A particle in a polyiamond of 37 triangles

·· ▼A ▲B ▼C ▲D ·· ·· ·· ·· ··
▼E ▲F ▼G ▲H ▼I ▲J ▼K ·· ·· ··
·· ▼L ▲M ▼N ▲O ▼P ▲Q ▼R ▲S ··
▼T ▲U ▼V ▲W ▼X ▲Y ▼Z ▲a ▼b ▲c
·· ▼d ▲e ▼f ▲g ▼h ▲i ▼j ·· ▼k

These equilateral triangles of side 1 are joined along their common edges. Bound the lowest eigenvalue λ₁ of the continuum −∇² with hard walls. Then enclose the next levels.

Bounds are rounded outwards (lower ones down, upper ones up), and the tabulated levels μ are rounded down. Gaps and ratios come from the printed bounds.

The area is 37√3/4, so Faber–Krahn gives λ₁ ≥ 1.134. Along the three lattice directions, chord lengths ℓ are at most (5, 5, 4) in X; (5, 4, 4) in H, I, J, N, O, P, V and W; (4, 4, 4) in M and f. Each chord costs at least π²/ℓ², |∇ψ|² is 2/3 of the three squared derivatives' sum, and no triangle, listed or not, has a smaller Σ1/ℓ² than the first, so λ₁ ≥ (2π²/3)(1/25 + 1/25 + 1/16) ≥ 0.9376.

Crouzeix–Raviart functions are linear on each triangle and match only at edge midpoints. Their lowest level μ obeys μu = 16u − 4s, where s sums u over the other edges of an edge's two triangles. By Collatz–Wielandt, the largest s/u for any positive u on the 45 inner edges bounds μ from below:

edge | u | s | s/u ≤
AB | 14 | 17 + 33 = 50 | 3.572
BC | 17 | 14 + 33 + 14 = 61 | 3.589
BG | 33 | 14 + 17 + 36 + 54 = 121 | 3.667
CD | 14 | 17 + 33 = 50 | 3.572
DI | 33 | 14 + 57 + 50 = 121 | 3.667
EF | 18 | 36 + 27 = 63 | 3.500
FG | 36 | 33 + 18 + 27 + 54 = 132 | 3.667
FL | 27 | 18 + 36 + 44 = 98 | 3.630
GH | 54 | 33 + 36 + 57 + 73 = 199 | 3.686
HI | 57 | 33 + 54 + 73 + 50 = 210 | 3.685
HN | 73 | 54 + 57 + 72 + 86 = 269 | 3.685
IJ | 50 | 33 + 57 + 31 + 63 = 184 | 3.680
JK | 31 | 50 + 63 = 113 | 3.646
JP | 63 | 50 + 31 + 83 + 67 = 231 | 3.667
LM | 44 | 27 + 72 + 62 = 161 | 3.660
MN | 72 | 73 + 44 + 62 + 86 = 265 | 3.681
MV | 62 | 44 + 72 + 46 + 66 = 228 | 3.678
NO | 86 | 73 + 72 + 83 + 89 = 317 | 3.687
OP | 83 | 63 + 86 + 89 + 67 = 305 | 3.675
OX | 89 | 86 + 83 + 79 + 79 = 327 | 3.675
PQ | 67 | 63 + 83 + 39 + 61 = 246 | 3.672
QR | 39 | 67 + 61 + 15 = 143 | 3.667
QZ | 61 | 67 + 39 + 67 + 50 = 223 | 3.656
RS | 15 | 39 + 16 = 55 | 3.667
Sb | 16 | 15 + 29 + 14 = 58 | 3.625
TU | 19 | 46 + 22 = 68 | 3.579
UV | 46 | 62 + 19 + 22 + 66 = 169 | 3.674
Ud | 22 | 19 + 46 + 14 = 79 | 3.591
VW | 66 | 62 + 46 + 79 + 56 = 243 | 3.682
WX | 79 | 89 + 66 + 56 + 79 = 290 | 3.671
Wf | 56 | 66 + 79 + 28 + 32 = 205 | 3.661
XY | 79 | 89 + 79 + 67 + 56 = 291 | 3.684
YZ | 67 | 61 + 79 + 56 + 50 = 246 | 3.672
Yh | 56 | 79 + 67 + 32 + 28 = 206 | 3.679
Za | 50 | 61 + 67 + 29 + 26 = 183 | 3.660
ab | 29 | 16 + 50 + 26 + 14 = 106 | 3.656
aj | 26 | 50 + 29 + 15 = 94 | 3.616
bc | 14 | 16 + 29 + 4 = 49 | 3.500
ck | 4 | 14 | 3.500
de | 14 | 22 + 28 = 50 | 3.572
ef | 28 | 56 + 14 + 32 = 102 | 3.643
fg | 32 | 56 + 28 + 32 = 116 | 3.625
gh | 32 | 56 + 32 + 28 = 116 | 3.625
hi | 28 | 56 + 32 + 15 = 103 | 3.679
ij | 15 | 26 + 28 = 54 | 3.600

So μ ≥ 16 − 4×317/86 = 54/43, from NO. Liu's bound 1/λ₁ ≤ 1/μ + (0.1893h)² allows for what such functions miss on triangles of side h. With h = 1 it gives λ₁ ≥ 1.201. From above, take a continuous piecewise linear ψ with these values on the lattice with h = 1/2, where dots lie on the wall:

     ·   ·   ·   ·   ·
       ·   2   3   3   ·
 ·   ·   ·   5   7   6   ·   ·   ·
   ·   2   6  10  11   8   3   ·
     ·   5  11  15  15  10   ·   ·   ·
       ·   8  15  19  17  12   7   3   ·
 ·   ·   ·  12  18  20  18  13   8   3   ·
   ·   2   8  14  18  18  15  11   5   2   ·
     ·   4   9  13  14  13  10   6   ·   0   ·
       ·   4   6   8   8   7   4   ·   ·   ·
         ·   ·   ·   ·   ·   ·   ·       ·

With Σψ² = 6036 and Σψψ′ = 16323 over neighbouring pairs, λ₁ ≤ 32(18108 − 16323)/(18108 + 16323) ≤ 1.659. On finer meshes, the same two methods give:

h | edges | μ | lower | upper | gap/upper | time
1/2 | 201 | 1.441 | 1.422 | 1.647 | 14% | 10 ms
1/4 | 846 | 1.492 | 1.487 | 1.572 | 5.4% | 20 ms
1/8 | 3468 | 1.513 | 1.511 | 1.545 | 2.2% | 50 ms
1/16 | 14040 | 1.5217 | 1.521 | 1.535 | 0.91% | 0.9 s (also bounding λ₂ to λ₉)

The finest mesh also proves λ₂ ≥ ρ = 3.09. For a normalized trial state u of energy Λ < ρ and a field σ with div σ = −Λu, let η² = ∫|σ − ∇u|². Lehmann–Goerisch gives 1/λ₁ ≤ 1/Λ + ρη²/(Λ²(ρ − Λ)).

degree | triangles | η² | lower | upper Λ | gap/upper | time
2 | 148 | 0.0254 | 1.496 | 1.546 | 3.2% | 10 ms
4 | 148 | 0.00664 | 1.519 | 1.533 | 0.91% | 20 ms
2 | 264, graded | 0.00334 | 1.5244 | 1.53102 | 0.43% | 10 ms
4 | 380, graded | 3.1×10⁻⁵ | 1.528076 | 1.528138 | 0.0041% | 40 ms

With λ₆ ≥ 7.06 and five trial states of degree 4, the matrix form of the same bound gives:

level | Liu, h = 1/16 | lower | upper | upper over λ₁'s
2 | 3.092 | 3.10170 | 3.10184 | 2.03
3 | 3.909 | 3.92582 | 3.92615 | 2.57
4 | 5.669 | 5.6953 | 5.6965 | 3.73
5 | 6.395 | 6.4185 | 6.4205 | 4.20